Ising model on the fcc lattice, with J₁, J₂, J₃, J₄ and J₇

The infinite fcc lattice consists of the integer points (x, y, z) with x + y + z even, with metric R² = x² + y² + z². Each site has a spin σ = ±1, and H = Σ J σᵢσⱼ, counting each pair once, with couplings labelled by symmetry class.

class | R² | example | pairs per site
1 | 2 | (0,0,0) to (1,1,0) | 6
2 | 4 | (0,0,0) to (2,0,0) | 3
3 | 6 | (0,0,0) to (2,1,1) | 12
4 | 8 | (0,0,0) to (2,2,0) | 6
7 | 14 | (0,0,0) to (3,2,1) | 24

Bound the ground-state energy per site, E₀, for (J₁, J₂, J₃, J₄, J₇) = (−5, −2, 1, −1, 1), (−3, 1, 1, 1, −1), (3, 1, −1, 1, −1), (3, −1, 1, −1, 1), (−10, 4, 5, −3, −1), (3, 2, 2, −3, −1) and (−6, 3, 1, 1, 1).

With spatial averages C = ⟨σᵢσⱼ⟩, the energy per site is E = 6J₁C₁ + 3J₂C₂ + 12J₃C₃ + 6J₄C₄ + 24J₇C₇. An inequality that holds in every state of a small cluster can be averaged over all the cluster's symmetry images. That makes it a linear constraint on these moments in any configuration, periodic or not. Below, a, b, c, … are the values on a cluster's sites, in order, and brackets give the classes of their pairs. Each step adds a constraint that the last optimum violates, and minimizes E again. The steps were picked from a wider search, with the final certificate known.

For (−5, −2, 1, −1, 1), E = −30C₁ − 6C₂ + 12C₃ − 6C₄ + 24C₇. Term by term, E ≥ −78 at the moments (C₁, C₂, C₃, C₄, C₇) = (1, 1, −1, 1, −1).
On the triangle a (0,0,0), b (1,1,0), c (−1,0,1) [ab, ac in class 1; bc in 3], ⟨(b+c−a)²⟩ = 3 − 4C₁ + 2C₃ ≥ 1, as the sum is odd, so L₁ = 1 − 2C₁ + C₃ ≥ 0. It was −2 at the last optimum; now linear programming gives E ≥ −54 at (1, 1, 1, 1, −1).
On the equilateral triangle a (1,3,0), b (3,0,1), c (0,1,3) [all pairs in class 7], (a+b+c)² ≥ 1 gives L₂ = 1 + 3C₇ ≥ 0. It was −2; now E ≥ −38 at (1, 1, 1, 1, −1/3).
On (0,0,0), (−2,2,0), (1,0,1) [ac in 1; ab in 4; bc in 7], (b+c−a)² ≥ 1 gives L₃ = 1 − C₁ − C₄ + C₇ ≥ 0. It was −4/3; now E ≥ −30 at (1, 1, 1, −1/3, −1/3).
On (0,0,0), (1,1,0), (3,2,1) [ab in 1; bc in 3; ac in 7], (a−b+c)² ≥ 1 gives L₄ = 1 − C₁ − C₃ + C₇ ≥ 0. It was −4/3, but (5/9, 1, 1/9, 1/9, −1/3) still reaches −30.
On (0,0,0), (2,0,0), (0,1,1) [ac in 1; ab in 2; bc in 3], (b+c−a)² ≥ 1 gives L₅ = 1 − C₁ − C₂ + C₃ ≥ 0. It was −4/9; now E ≥ −82/3 at (5/9, 5/9, 1/9, 1/9, −1/3).
The certificate is E + 82/3 = 8L₁ + (16/3)L₂ + 6L₃ + 2L₄ + 6L₅, in which no term is negative. From above, a search of periodic cells suggests σ = −1 only where z ≡ 0, 1, 2 mod 6 (6-site cell). Per cell 8 of 36, 4 of 18, 32 of 72, 16 of 36 and 96 of 144 pairs are antiparallel, which matches the optimum, so E₀ = −82/3.
Relative to the ordering energy (a uniformly random configuration’s energy minus this one’s), 82/3, the gap went 185%, 98%, 39%, 9.8%, 9.8%, 0, and dropping one constraint reopens it to 54% (L₁), 39% (L₂), 20% (L₃), 9.8% (L₄) or 9.8% (L₅). For general couplings the multipliers are 2J₂ + 4J₃ + 2J₄ − 2J₁ on L₁, (2J₁ + J₂ + 8J₃ + 4J₄ + 24J₇)/3 on L₂, −6J₄ on L₃, 2J₄ − 2J₁ − J₂ − 8J₃ on L₄ and −3J₂ on L₅. Varying J₇ alone, the proof holds for J₇ ≥ 1/3. Below 1/3 the structure is beaten by σ = +1 everywhere, with moments (1, 1, 1, 1, 1).

For (−3, 1, 1, 1, −1), E = −18C₁ + 3C₂ + 12C₃ + 6C₄ − 24C₇. With L₁ to L₅, E ≥ −45 at (0, −1, −1, −1, 1).
On (0,1,−1), (3,3,0), (1,0,1) [ac in 3; ab, bc in 7], (a−b+c)² ≥ 1 gives L₆ = 1 + C₃ − 2C₇ ≥ 0. It was −2; now E ≥ −39 at (1, −1, 1, −1, 1).
On (0,0,0), (1,1,0), (2,2,0) [ab, bc in 1; ac in 4], (a−b+c)² ≥ 1 gives L₇ = 1 − 2C₁ + C₄ ≥ 0. It was −2; now E ≥ −27 at (1, −1, 1, 1, 1).
On (0,0,0), (0,2,0), (3,1,2) [ab in 2; ac, bc in 7], (a+b−c)² ≥ 1 gives L₈ = 1 + C₂ − 2C₇ ≥ 0. It was −2; now E ≥ −21 at (1, 1, 1, 1, 1).
The certificate is E + 21 = 3L₁ + 9L₆ + 6L₇ + 3L₈. Take σ = +1 everywhere. Per cell 0 of 6, 0 of 3, 0 of 12, 0 of 6 and 0 of 24 pairs are antiparallel, which matches the optimum, so E₀ = −21.
Relative to the ordering energy, 21, the gap went 114%, 86%, 29%, 0, and dropping one constraint reopens it to 19% (L₁), 43% (L₆), 57% (L₇) or 29% (L₈). For general couplings the multipliers are −3J₁ − 6J₄ on L₁, 3J₁ + 12J₃ + 6J₄ on L₆, 6J₄ on L₇, 3J₂ on L₈ and −6J₁ − 6J₂ − 24J₃ − 12J₄ − 24J₇ on (1 − C₇). Varying J₄ alone, the proof holds for 0 ≤ J₄ ≤ 1.

For (3, 1, −1, 1, −1), E = 18C₁ + 3C₂ − 12C₃ + 6C₄ − 24C₇. With L₁ to L₈, E ≥ −57 at (−1, 1, 1, −1, 1).
On (0,1,−1), (0,0,0), (3,2,1) [ab in 1; ac, bc in 7], (a+b−c)² ≥ 1 gives L₉ = 1 + C₁ − 2C₇ ≥ 0. It was −2; now E ≥ −39 at (−1, −1, 1, −1, 0).
On (2,0,0), (1,1,0), (0,−1,1) [ab in 1; ac, bc in 3], (a+b−c)² ≥ 1 gives L₁₀ = 1 + C₁ − 2C₃ ≥ 0. It was −2; now E ≥ −27 at (−1, −1, 0, −1, 0).
On (0,0,0), (1,1,0), (1,0,1) [all pairs in class 1], (a+b+c)² ≥ 1 gives L₁₁ = 1 + 3C₁ ≥ 0. It was −2; now E ≥ −25 at (−1/3, −1/3, 1/3, −1, 1/3).
On (3,1,0), (1,3,0), (0,0,2) [ab in 4; ac, bc in 7], (a+b−c)² ≥ 1 gives L₁₂ = 1 + C₄ − 2C₇ ≥ 0. It was −2/3; now E ≥ −21 at (−1/3, −1/3, 1/3, −1/3, 1/3).
On a (0,0,0), b (1,1,0), c (2,1,1), d (1,2,1), e (0,0,2) [ab, bc, bd, cd in 1; ae in 2; ac, ad, be, ce, de in 3], ⟨(b+c+d−a−e)²⟩ = 5 + 4C₁ + 2C₂ − 10C₃ ≥ 1, so L₁₃ = 2 + 2C₁ + C₂ − 5C₃ ≥ 0. It was −2/3; now E ≥ −97/5 at (−1/3, −1/3, 1/5, −1/3, 1/3).
On a (1,−1,0), b (0,0,0), c (2,0,0), d (1,1,0), e (1,0,1) [ab, ac, ae, bd, be, cd, ce, de in 1; ad, bc in 2], ⟨(a+b+c+d+e)²⟩ = 5 + 16C₁ + 4C₂ ≥ 1, so L₁₄ = 1 + 4C₁ + C₂ ≥ 0. It was −2/3; now E ≥ −19 at (−1/3, 1/3, 1/3, −1/3, 1/3).
The certificate is E + 19 = 6L₉ + (8/3)L₁₀ + 6L₁₂ + (4/3)L₁₃ + (5/3)L₁₄. Take σ = −1 only where 2x + z ≡ 0, 1 mod 4 (4-site cell, chalcopyrite-like order). Per cell 16 of 24, 4 of 12, 16 of 48, 16 of 24 and 32 of 96 pairs are antiparallel, which matches the optimum, so E₀ = −19.
Relative to the ordering energy, 19, the gap went 200%, 105%, 42%, 32%, 11%, 2.1%, 0, and dropping one constraint reopens it to 21% (L₉), 22% (L₁₂), 4.2% (L₁₃) or 2.1% (L₁₄). Dropping just L₁₀ costs nothing. As C₃ = 1/3 − (2/9)L₁₀ − (1/9)L₁₃ + (1/9)L₁₄, any configuration within ε of E₀ has 1/3 − (1/12)ε ≤ C₃ ≤ 1/3 + (1/15)ε.

For (3, −1, 1, −1, 1), E = 18C₁ − 3C₂ + 12C₃ − 6C₄ + 24C₇. With L₁ to L₁₄, E ≥ −33 at (−1/3, 1/3, −1, 1, −1/3).
On (1,2,−1), (0,0,0), (2,1,1) [all pairs in class 3], (a+b+c)² ≥ 1 gives L₁₅ = 1 + 3C₃ ≥ 0. It was −2; now E ≥ −27 at (−1/3, 1, −1/3, 1, −1/3).
The certificate is E + 27 = 8L₂ + 6L₁₁ + 4L₁₅ + 3(1 − C₂) + 6(1 − C₄). Take σ = −1 only where y ≡ 0 mod 2 (2-site cell, L1₀ order). Per cell 8 of 12, 0 of 6, 16 of 24, 0 of 12 and 32 of 48 pairs are antiparallel, which matches the optimum, so E₀ = −27.
Relative to the ordering energy, 27, the gap went 22%, 0, and dropping one constraint reopens it to 44% (L₂), 11% (L₁₁) or 22% (L₁₅). The simpler choice of σ = +1 everywhere has moments (1, 1, 1, 1, 1), so the certificate's nonzero terms are L₂ = 4, L₁₁ = 4 and L₁₅ = 4, and it lies 8·4 + 6·4 + 4·4 = 72 above the lower bound.

For (−10, 4, 5, −3, −1), E = −60C₁ + 12C₂ + 60C₃ − 18C₄ − 24C₇. With L₁ to L₁₅, E ≥ −70 at (1/3, −1/3, −1/3, 1, 1/3).
On (1,−1,0), (3,1,0), (0,0,2) [ac in 3; ab in 4; bc in 7], (a−b+c)² ≥ 1 gives L₁₆ = 1 + C₃ − C₄ − C₇ ≥ 0. It was −2/3; now E ≥ −64 at (1/3, −1, −1/3, 2/3, 0).
On (0,0,0), (2,0,0), (1,1,0) [ac, bc in 1; ab in 2], (a+b−c)² ≥ 1 gives L₁₇ = 1 − 2C₁ + C₂ ≥ 0. It was −2/3; now E ≥ −58 at (1/3, −1/3, −1/3, 1/3, 1/3).
On a (2,1,−1), b (0,0,0), c (1,1,0), d (0,2,0), e (2,1,1) [ac, bc, cd, ce in 1; ae, bd in 2; ab, ad, be, de in 3], ⟨(a+b−c+d+e)²⟩ = 5 − 8C₁ + 4C₂ + 8C₃ ≥ 1, so L₁₈ = 1 − 2C₁ + C₂ + 2C₃ ≥ 0. It was −2/3; now E ≥ −51 at (1/2, 0, 0, 1/2, 1/2).
On the centred hexagon a (0,1,−1), b (1,2,−1), c (0,0,0), d (1,1,0), e (2,2,0), f (1,0,1), g (2,1,1) [ab, ac, ad, bd, be, cd, cf, de, df, dg, eg, fg in 1; ae, af, bc, bg, cg, ef in 3; ag, bf, ce in 4], ⟨(b+c+d+g−a−e−f)²⟩ = 7 − 12C₁ + 12C₃ − 6C₄ ≥ 1, so L₁₉ = 1 − 2C₁ + 2C₃ − C₄ ≥ 0. It was −1/2; now E ≥ −42 at (1/2, 0, 0, 0, 1/2).
On a (2,0,0), b (0,2,0), c (1,0,1), d (0,1,1), e (−1,1,2), add these lines, whose means follow the arrows:
  −(ac + bd + cd + de) → −4C₁
  ad + bc + be + ce → 4C₃
  −ab → −C₄
  −ae → −C₇
Over 2⁵ states the least sum is −2, so L₂₀ = 2 − 4C₁ + 4C₃ − C₄ − C₇ ≥ 0. It was −1/2; now E ≥ −38 at (1/3, −1/3, 0, 1/3, 1/3).
The certificate is E + 38 = 8L₈ + 4L₁₈ + 10L₁₉ + 8L₂₀. Take σ = +1 only where x + y − z ≡ 0 mod 3 (3-site cell). Per cell 6 of 18, 6 of 9, 18 of 36, 6 of 18 and 24 of 72 pairs are antiparallel, which matches the optimum, so E₀ = −38.
Relative to the ordering energy, 38, the gap went 84%, 68%, 53%, 34%, 11%, 0, and dropping one constraint reopens it to 11% (L₈), 7.0% (L₁₈), 6.6% (L₁₉) or 11% (L₂₀). The simpler choice of σ = −1 only where x + y − z ≡ 0 mod 4 (2-site cell, L1₁ order) has moments (0, −1, 0, 1, 0), so the certificate's nonzero term is L₂₀ = 1, and it lies 8·1 = 8 above the lower bound.

For (3, 2, 2, −3, −1), E = 18C₁ + 6C₂ + 24C₃ − 18C₄ − 24C₇. With L₁ to L₂₀, E ≥ −27 at (−1/6, −1/3, −1/3, 1/3, 1/3).
On a (2,1,−1), b (0,0,0), c (0,2,0), d (1,0,1), e (2,1,1) [bd, de in 1; ae, bc in 2; ab, ac, ad, be, cd, ce in 3], ⟨(a+b+c+d+e)²⟩ = 5 + 4C₁ + 4C₂ + 12C₃ ≥ 1, so L₂₁ = 1 + C₁ + C₂ + 3C₃ ≥ 0. It was −1/2; now E ≥ −132/5 at (−1/5, −1/5, −1/5, 2/5, 2/5).
On a (0,1,−1), b (2,3,−1), c (0,0,0), d (1,0,1), e (3,2,1), add:
  ac + cd → 2C₁
  ad + be → 2C₃
  −(ab + de) → −2C₄
  −(ae + bc + bd + ce) → −4C₇
Over 2⁵ states the least sum is −2, so L₂₂ = 1 + C₁ + C₃ − C₄ − 2C₇ ≥ 0. It was −3/5; now E ≥ −24 at (0, −1, 0, 1, 0).
The certificate is E + 24 = (1/2)L₁₄ + 4L₂₁ + 12L₂₂ + (3/2)(1 + C₂) + 6(1 − C₄). Take σ = −1 only where x + y − z ≡ 0 mod 4 (2-site cell, L1₁ order). Per cell 6 of 12, 6 of 6, 12 of 24, 0 of 12 and 24 of 48 pairs are antiparallel, which matches the optimum, so E₀ = −24.
Relative to the ordering energy, 24, the gap went 13%, 10%, 0, and dropping one constraint reopens it to 2.3% (L₁₄) or 10% (L₂₂). Dropping just L₂₁ costs nothing. As C₃ = −(1/12)L₁₄ + (1/3)L₂₁ − (1/4)(1 + C₂), any configuration within ε of E₀ has −(1/6)ε ≤ C₃ ≤ (1/12)ε.

For (−6, 3, 1, 1, 1), E = −36C₁ + 9C₂ + 12C₃ + 6C₄ + 24C₇. With L₁ to L₂₂, E ≥ −26 at (1/2, 0, 0, 0, −1/3).
On a (0,1,−1), b (2,1,−1), c (1,2,−1), d (0,0,0), e (2,0,0), f (1,1,0), g (0,2,0), k (2,2,0), l (0,−1,1), m (2,−1,1), o (1,0,1), p (0,1,1), r (2,1,1), s (1,−1,2), t (0,0,2), u (2,0,2), add:
  4fo − (af + bf + fg + fk + lo + mo + ot + ou) − 2(cf + df + do + ef + eo + fp + fr + op + or + os) → −24C₁
  ap + br + dg + dt + ek + eu + lp + mr → 8C₂
  2(dr + ep) + ae + ak + bd + bg + cd + ce + cp + cr + dm + ds + el + es + gr + kp + lu + mt + ps + pu + rs + rt − (ao + bo + fl + fm + ft + fu + go + ko) → 16C₃
  −2(co + fs) → −4C₄
  as + bs + cl + cm + ct + cu + gs + ks → 8C₇
Over 2¹⁶ states the least sum is −12, so L₂₃ = 3 − 6C₁ + 2C₂ + 4C₃ − C₄ + 2C₇ ≥ 0. It was −2/3; now E ≥ −25 at (1/3, −1/3, 0, −1/3, −1/3).
On a (0,0,0), b (2,0,0), c (−1,1,0), d (1,1,0), e (0,2,0), f (2,2,0), g (−1,0,1), k (1,0,1), l (0,1,1), m (2,1,1), o (−1,2,1), p (1,2,1), r (0,0,2), s (2,0,2), t (−1,1,2), u (1,1,2), v (0,2,2), w (2,2,2), add:
  −(cl + dm + gl + km + lo + lt + mp + mu) − 2(ad + ak + al + bd + bk + de + df + el + ep + fp + kr + ks + lr + lv + pv + pw + ru + su + uv + uw) → −48C₁
  2(ab + ef + rs + vw) + ae + ar + bf + bs + ev + fw + rv + sw → 16C₂
  am + ao + at + cr + cv + eg + em + et + gv + mr + mv + or − (bl + fl + ls + lw) → 8C₃
  2(af + as + be + br + ew + fv + rw + sv) + av + bw + er + fs − (cu + dt + gp + ko) → 16C₄
  bo + bt + cs + cw + fg + ft + gw + os → 8C₇
Over 2¹⁸ states the least sum is −24, so L₂₄ = 3 − 6C₁ + 2C₂ + C₃ + 2C₄ + C₇ ≥ 0. It was −2/3; now E ≥ −71/3 at (14/27, 1/9, 4/27, 1/27, −1/3).
The certificate is E + 71/3 = (17/3)L₂ + (9/2)L₇ + (5/2)L₂₃ + 2L₂₄. Take σ = −1 only where z ≡ 0, 1 mod 4 (4-site cell). Per cell 8 of 24, 4 of 12, 32 of 48, 16 of 24 and 64 of 96 pairs are antiparallel, and the moments are (1/3, 1/3, −1/3, −1/3, −1/3), so −71/3 ≤ E₀ ≤ −23. The gap, 2·(1/3) = 2/3, comes from L₂₄ = 1/3. The search did not close it.
Relative to the ordering energy, 23, the gap went 13%, 8.7%, 2.9%, and dropping one constraint widens it to 52% (L₂), 5.1% (L₇), 6.5% (L₂₃) or 8.7% (L₂₄). The simpler choice of σ = +1 only where x + y − z ≡ 0 mod 3 (3-site cell) has moments (1/3, −1/3, 0, 1/3, 1/3), so the certificate's nonzero terms are L₂ = 2, L₇ = 2/3, L₂₃ = 2/3 and L₂₄ = 4/3, and it lies (17/3)·2 + (9/2)·(2/3) + (5/2)·(2/3) + 2·(4/3) = 56/3 above the lower bound.

The searches whose results were kept took 1 s, with candidate clusters and inequalities already listed.